Bottom of the lowest band, from local energies, in a one-dimensional lattice with a centre of inversion

A particle in the infinite continuum has H = −∇² + V, where

V = 3 C₁ + 3 C₂
C₁ = cos 3x
C₂ = cos 5x

Here x is the position times the lattice's wave number b, and energies are in units of ħ²b²/2m. Bound the least energy E₀, which is measured from V's mean.

Bounds and percentage ranges are rounded outwards (lower limits down, upper ones up). Percentages come from the printed numbers.

Term by term, V ≥ v = −(3×1 + 3×1) = −6. To improve on E₀ ≥ −6, write H = (∇ + ∇S)†·(∇ + ∇S) + ε, with S real and periodic. Here ε = V + ∇²S − |∇S|² is the local energy of exp(−S). The first term is nonnegative and annihilates exp(−S), so min ε ≤ E₀ ≤ max ε (Barta).

Build S from C₁ and C₂. Each symmetrized wave C below has −∇²C = tC, so its coefficient in ∇Cᵢ·∇Cⱼ is that in CᵢCⱼ times (tᵢ + tⱼ − t)/2.

wave | t | size at most
C₁ | 9 | 1
C₂ | 25 | 1
C₃ = cos 2x | 4 | 1
C₄ = cos 6x | 36 | 1
C₅ = cos 8x | 64 | 1
C₆ = cos 10x | 100 | 1

C₁² = 1/2 + (1/2) C₄, so |∇C₁|² = 9/2 − (9/2) C₄
C₁C₂ = (1/2) C₃ + (1/2) C₅, so ∇C₁·∇C₂ = (15/2) C₃ − (15/2) C₅
C₂² = 1/2 + (1/2) C₆, so |∇C₂|² = 25/2 − (25/2) C₆

For S = s₁C₁ + s₂C₂, ε has mean −4.5 s₁² − 12.5 s₂², and its terms include C₁ times 3 − 9 s₁ and C₂ times 3 − 25 s₂.

The coefficients 1/3 and 0.12 would make ∇²S cancel V. Tuned for a term-by-term estimate, S = 0.3 C₁ + 0.12 C₂ gives
ε = −0.585 + 0.3 C₁ − 0.54 C₃ + 0.405 C₄ + 0.54 C₅ + 0.18 C₆.
The waves add up to at most 1.9650 in size, so E₀ ≥ −2.550.

Tuned for the true minimum, S = 0.26 C₁ + 0.093 C₂ gives
ε = −0.4123125 + 0.66 C₁ + 0.675 C₂ − 0.3627 C₃ + 0.3042 C₄ + 0.3627 C₅ + 0.1081125 C₆.
Subdivision proves −1.644 ≤ ε ≤ 1.34 everywhere.

Since min ε is concave in S, it can be maximized numerically, and then proved by subdivision. The listed waves join S in order of their terms' sizes in the last ε above. The shortfall is measured from the upper end of −0.7388 ≤ E₀ ≤ −0.7387, which Ritz's method and a Schur complement give in 55 fully symmetric functions (the ground state is positive, so it has that symmetry).

waves in S | rounded coefficients of C₁, C₂ | E₀ ≥ | relative shortfall | time
C₁ and C₂ | 0.27, 0.094 | −1.638 | 122% | 5 ms
+ C₃, C₅ | 0.30, 0.10 | −1.144 | 55% | 9 ms
+ C₄, C₆ | 0.34, 0.10 | −0.916 | 24% | 11 ms
+ 6 more from the previous row's ε | 0.32, 0.10 | −0.754 | 2.1% | 28 ms

Add one wave to C₁ and C₂ and optimize again. C₃ with a rounded coefficient of −0.22 gives E₀ ≥ −1.324 (removing 35% of the shortfall), C₄ with 0.021 gives −1.432 (23%), C₅ with 0.011 gives −1.167 (52%) and C₆ with 0.0037 gives −1.423 (24%).

Second-order perturbation theory gives −3²×(1/2)/9 − 3²×(1/2)/25 ≈ −0.6800, which is provably too high, by 7.9% to 8.0% of |E₀|.